Bose–Hubbard model on the ladder with unequal legs at filling 3/2

Each site of the infinite ladder with unequal legs (one leg of A sites and one of B sites) holds any number of bosons, n = b†b. An A site (1/2 of all) has 2 AA bonds and 1 rung bond, and a B site has 2 BB bonds and 1 rung bond.
H = −Σ_AA K_ij − Σ_BB K_ij − Σ_rung K_ij + Σ u_i, with K_ij = b_i†b_j + h.c. and u = 20n(n − 1), to which B sites add 20n.
Bound e, the lowest energy per site at mean density ⟨n⟩ = 3/2.

Bounds and percentage ranges are rounded outwards (lower ends down, upper ends up). Gaps and other percentages come from the printed numbers.

Anderson's bound writes H as a sum of overlapping cluster Hamiltonians h, each at least its lowest level. A chemical potential handles the density: replacing u by v = u − 44n shifts e by −66. Each h conserves N = Σ n, so small N can be diagonalized (levels at or near the minimum are rounded down, to certified floors). For the tail of large N, h is bounded by a sum of one-site floors, since ±K_ij ≤ n_i + n_j.
An AA bond has h = −K₁₂ + (1/3)(v₁ + v₂). On |2, 1⟩, |3, 0⟩ (symmetrized) it is [−98/3, −√3; −√3, −4]. For N = 0…4 the lowest levels are 0, −15.667, −29.627, −32.771, −32.8505. For whole n the floor is (20/3)n² − (67/3)n ≥ 10n − 38 on each end, so h ≥ 10N − 76, which is at least −26 from N = 5 on.
A BB bond has h = −K₁₂ + (1/3)(v₁ + v₂). On |2, 1⟩, |3, 0⟩ (symmetrized) it is [−38/3, −√3; −√3, 16]. For N = 0…2 the lowest levels are 0, −9, −16.2936. For whole n the floor is (20/3)n² − (47/3)n ≥ 5n − 44/3 on each end, so h ≥ 5N − 88/3, which is at least −14.3334 from N = 3 on.
A rung bond, from A to B, has h = −K₁₂ + (1/3)v₁ + (1/3)v₂. On |0, 3⟩, |1, 2⟩, |2, 1⟩, |3, 0⟩ it is [16, −√3, 0, 0; −√3, −52/3, −2, 0; 0, −2, −24, −√3; 0, 0, −√3, −4]. For N = 0…3 the lowest levels are 0, −14.813, −23.049, −24.694. For whole n the floor is (20/3)n² − (67/3)n ≥ 5n − 28 on A and (20/3)n² − (47/3)n ≥ 5n − 44/3 on B, so h ≥ 5N − 128/3, which is at least −22.6667 from N = 4 on.
So e ≥ 66 + 1/2 × (−32.8505) + 1/2 × (−16.2936) + 1/2 × (−24.694) ≥ 29.080.

Trial states bound e from above. The best Gutzwiller product of one-site states that was found has n = 2 on A, and n = 1 on B. On-site energy 30 and hopping 0 give, allowing 0.001 for rounding errors, e ≤ 30.001. Products of clusters of 2 sites, holding all the rung bonds, give 29.877. Matrix-product states of bond dimension 2, 4, 8 and 12 give 29.818, 29.685, 29.663 and 29.662.

In the table, a cluster's bonds first have equal weights within a class, each with its share of its ends. Then each u, n and bond gets its own weight. The chemical potential is optimized for every entry. Sectors up to the listed N are certified one by one, on symmetric states, which hold the lowest level by Perron–Frobenius. A star is all the bonds at one site. A double star is a bond and every bond that touches it. 'With all neighbours' adds every adjacent site, and all bonds among them. Gaps from the reweighted bounds to 29.662 are relative to T = 0.703, the size of the hopping energy in the matrix-product state.
clusters | sites | N ≤ | states in the largest sector | e ≥ (equal) | e ≥ (reweighted) | gap | seconds
bonds | 2, 2, 2 | 24 | 25 | 29.081 | 29.208 | 65% | 0.4
stars | 4, 4 | 10 | 161 | 29.478 | 29.574 | 13% | 0.6
4-rings | 4 | 10 | 146 | 29.456 | 29.456 | 29% | 0.1
double stars | 6, 6, 6 | 15 | 7752 | 29.521 | 29.614 | 6.8% | 9
two 4-rings on one bond | 6 | 15 | 7872 | 29.571 | 29.606 | 8.0% | 3
bonds with all neighbours | 6, 6, 6 | 15 | 7872 | 29.557 | 29.617 | 6.4% | 8

Once averaged over the lattice's symmetries, a state has the same ⟨n⟩, ⟨u⟩ and ⟨K⟩ throughout each class, and reweighting exploits that. The optimum of the equally weighted bonds with all neighbours has these uncertified averages (leaving out a cluster whose bonds' best weights are nearly 0, where any missing share lies):
part | averages | its best share of the class's u or K
α: 2 A sites of degree 3 | ⟨n⟩ = 1.98, ⟨u⟩ = 39.71 | 0.85
β: 2 A sites of degree 1 | ⟨n⟩ = 2.00, ⟨u⟩ = 40.68 | 0.09
γ: 2 B sites of degree 2 | ⟨n⟩ = 1.02, ⟨u⟩ = 21.11 | 0.15
1 AA bond α–α | ⟨K⟩ = 0.69 | 0.50
2 AA bonds α–β | ⟨K⟩ = 0.97 | 0.47
2 rung bonds α–γ | ⟨K⟩ = 0.59 | 0.58
1 BB bond γ–γ | ⟨K⟩ = 0.37 | 0.08
δ: 2 B sites of degree 3 | ⟨n⟩ = 1.02, ⟨u⟩ = 21.39 | 0.73
ε: 2 B sites of degree 1 | ⟨n⟩ = 1.00, ⟨u⟩ = 20.06 | 0.10
ζ: 2 A sites of degree 2 | ⟨n⟩ = 1.98, ⟨u⟩ = 39.74 | 0.05
1 BB bond δ–δ | ⟨K⟩ = 0.27 | 0.47
2 BB bonds δ–ε | ⟨K⟩ = 0.36 | 0.44
2 rung bonds δ–ζ | ⟨K⟩ = 0.62 | 0.40
1 AA bond ζ–ζ | ⟨K⟩ = 0.99 | 0.02
After reweighting, ⟨u⟩ = 39.66 on A sites, ⟨u⟩ = 21.21 on B sites, ⟨K⟩ = 0.74 on AA bonds, ⟨K⟩ = 0.59 on rung bonds and ⟨K⟩ = 0.30 on BB bonds. Leaving the weights of n, of u or of the bonds unoptimized gives 29.582, 29.582 or 29.577. With all weights free, also making equivalent sites agree on every P(n) up to n = 5 adds nothing visible. Thus 29.617 ≤ e ≤ 29.662, and the Gutzwiller bound is too high by 48% to 55% of T.

With the hopping scaled by s, using reweighted two 4-rings on one bond:
s | e ≥ | Gutzwiller e ≤ | its largest |⟨b⟩|
1/4 | 29.977 | 30.001 | 0
1/2 | 29.907 | 30.001 | 0
3/4 | 29.785 | 30.001 | 0
5/4 | 29.359 | 30.000 | 0.13
3/2 | 29.038 | 29.878 | 0.62
2 | 28.154 | 29.189 | 0.87
As e is concave in s, the true hopping energy at s = 1 is at least (29.359 − 29.662)/0.25 = −1.212 and at most (29.662 − 29.785)/0.25 = −0.492.